Bose–Hubbard model on the triangular bilayer at fixed chemical potential: moment bootstrap

Each site of the infinite triangular bilayer (one layer directly above the other) holds any number of bosons, n = b†b. A site has 6 in-plane bonds and 1 interlayer bond.
H = −Σ_in-plane (b_i†b_j + h.c.) − ¼ Σ_interlayer (b_i†b_j + h.c.) + 3 Σ n_i(n_i − 1) + 2 Σ n_i.
Bound e, the lowest energy per site over all particle numbers.

Bounds and proved ranges are rounded outwards (lower ends down, upper ends up). Gaps come from the rounded bounds.

For a first lower bound, dropping (b_i − b_j)†(b_i − b_j) ≥ 0 from every bond leaves 3n(n − 1) − (17/4)n on each site. For n = 0, 1, 2, … this convex function starts 0, −17/4, −5/2, 21/4, so e ≥ −17/4.

Trial states give the upper bounds −2.014 from a mean-field product with ⟨n⟩ = 0.91 and |⟨b⟩| = 0.92; −2.033 from a product of clusters of 4 sites.

The bootstrap works with the moments of a large periodic lattice's ground state, which stays a ground state when averaged over the space group, complex conjugation and the global phase. Let 1 be a neighbour of site 0 across an in-plane bond and 2 be a neighbour across an interlayer bond, and average over the choices. Then
e = 2⟨n⟩ + 3⟨b†²b²⟩ − 6⟨b₀†b₁⟩ − ¼⟨b₀†b₂⟩.
Minimizing this under constraints that the ground state obeys gives a lower bound. For any operators O, the matrix ⟨O†O′⟩ is positive (positivity), and ⟨[H, O]⟩ = 0 (stationarity). As no O can lower the energy, the matrix G(O, O′) = ½⟨O†[H, O′] + O′†[H, O]⟩ is positive too (stability). For example,
G(b, b) = −2⟨n⟩ − 6⟨b†²b²⟩ + 6⟨b₀†b₁⟩ + ¼⟨b₀†b₂⟩
G(b†, b†) = 2 + 14⟨n⟩ + 6⟨b†²b²⟩ − 6⟨b₀†b₁⟩ − ¼⟨b₀†b₂⟩
G(n, n) = 6⟨b₀†b₁⟩ + ¼⟨b₀†b₂⟩
G(b², b²) = −10⟨b†²b²⟩ − 12⟨b†³b³⟩ + 12⟨b₀†²b₀b₁⟩ + ½⟨b₀†²b₀b₂⟩
G(b†b², b†b²) = −8⟨b†²b²⟩ − 20⟨b†³b³⟩ − 6⟨b†⁴b⁴⟩ + 12⟨b₀†²b₀b₁⟩ + ½⟨b₀†²b₀b₂⟩ + 6⟨b₀†³b₀²b₁⟩ + ¼⟨b₀†³b₀²b₂⟩
G(b†², b†²) = 20 + 112⟨n⟩ + 82⟨b†²b²⟩ + 12⟨b†³b³⟩ − 24⟨b₀†b₁⟩ − ⟨b₀†b₂⟩ − 12⟨b₀†²b₀b₁⟩ − ½⟨b₀†²b₀b₂⟩
G(b, b†b²) = −8⟨b†²b²⟩ − 6⟨b†³b³⟩ + 6⟨b₀†²b₀b₁⟩ + ¼⟨b₀†²b₀b₂⟩

The first rung is positivity for the operators 1, b₀², b₀³, and b, b† and n on site 0 and its 7 neighbours. Later rungs add stationarity and stability, which grow with the moments in use, and these groups of operators with their adjoints (not counting any that the first rung has):
hops (14 operators): b_i†b_j, n_j on bonds at site 0
far (36 operators): b within two steps
cubics (72 operators): b_i, n_i b_i, n_i b_j, b_i†b_j² on the hops' bonds
pairs (29 operators): b_i², b_i b_j there
quartics (43 operators): b_i†²b_i², b_i†²b_i b_j, n_i n_j there
integers: ⟨O†(n₀ − m)(n₀ − m − 1)O′⟩ is positive, for m = 0…3 and O of degree 2 or less
Each dual certificate is checked in interval arithmetic. Its residual is controlled by a priori bounds ⟨b†ᵏbᵏ⟩ ≤ 1.8, 1.8, 2.6, 4.2, … for k = 1, 2, …, which follow from G(bᵏ, bᵏ) ≥ 0.

Each row keeps the earlier constraints. Where there was a choice, the first column shows the gap that each candidate would leave, and the best was taken. Gaps to −2.033 are relative to the size of the best trial state's hopping energy, which is 5.30.
gap if added | added | moments | largest matrix | e ≥ | gap | seconds (other candidates excluded)
– | first rung | 13 | 9 | −4.381 | 44% | 0.03
– | stationarity and stability | 22 | 9 | −4.381 | 44% | 0.02
hops 7.7%, far 44%, cubics 7.2%, pairs 44%, quartics 36%, integers 42% | cubics | 107 | 44 | −2.413 | 7.2% | 0.09
hops 4.4%, far 6.6%, pairs 6.1%, quartics 4.8%, integers 5.2% | hops | 169 | 44 | −2.267 | 4.4% | 0.2
far 4.3%, pairs 4.1%, quartics 3.6%, integers 4.0% | quartics | 842 | 66 | −2.224 | 3.6% | 3
far 2.8%, pairs 3.6%, integers 3.6% | far | 1121 | 66 | −2.180 | 2.8% | 6
pairs 2.8%, integers 2.7% | integers | 1121 | 66 | −2.178 | 2.7% | 6
– | pairs | 1121 | 66 | −2.177 | 2.7% | 7
The last rung has 97 stationarity equations. Its gap is 6.0% without stability, 4.0%* without quartics, 3.8% without hops, 3.8% without cubics, 3.6% without far, 2.8% without stationarity, 2.8% without integers and still 2.7% without pairs. An asterisk means that the solver stalled short of the optimum, and the entry is the best that was certified with those constraints or some of them.

Some optimal moments of the first and last rungs follow. They are uncertified, and quantities at an optimum use their unrounded values. Extremizing a moment on the last rung, with the energy held below the best trial state's, proves a range for it. A dash marks a first-rung moment that isn't in e, or a range that wasn't calculated.
moment | first rung | last rung | proved range
⟨n⟩ | 1.21 | 0.93 | 0.84 to 1.00
⟨b†²b²⟩ | 0.25 | 0.46 | 0.37 to 0.54
⟨b₀†b₁⟩ | 1.21 | 0.87 | 0.78 to 0.92
⟨b₀†b₂⟩ | 1.208 | 0.845 | –
⟨n₀n₁⟩ | – | 0.796 | –
⟨b†³b³⟩ | – | 0.135 | –
At the last optimum, G(b, b†b²)² ≤ G(b, b) G(b†b², b†b²) reads 0.883² ≤ 0.784 × 2.13. The bounds leave open whether the density is exactly 1. Maximizing e under the same constraints, with no trial state, gives e ≤ −0.0004. In all, −2.177 ≤ e ≤ −2.033. Fitted to the last rung's moments, the operator A ≈ b₀ + 0.41n₀b₀ − 0.19 Σ_in-plane b_j − 0.085 Σ_interlayer b_j + 0.015n₀ Σ_in-plane b_j − 0.003n₀ Σ_interlayer b_j − 0.023 Σ_in-plane n_j b_j − 0.035 Σ_interlayer n_j b_j has ⟨A†A⟩ = 0.00083 before rounding, against 0.93 for its first term alone, so its square is a nearly tight constraint.

With stationarity, stability, cubics, hops and quartics added, at other chemical potentials:
coefficient of Σ n | e ≥ | trial state's e | ⟨n⟩
5 | −0.267 | −0.190 | 0.16 to 0.42
7/2 | −1.03 | −0.88 | 0.47 to 0.73
1/2 | −3.85 | −3.61 | 1.06 to 1.29
−1 | −5.87 | −5.59 | 1.33 to 1.56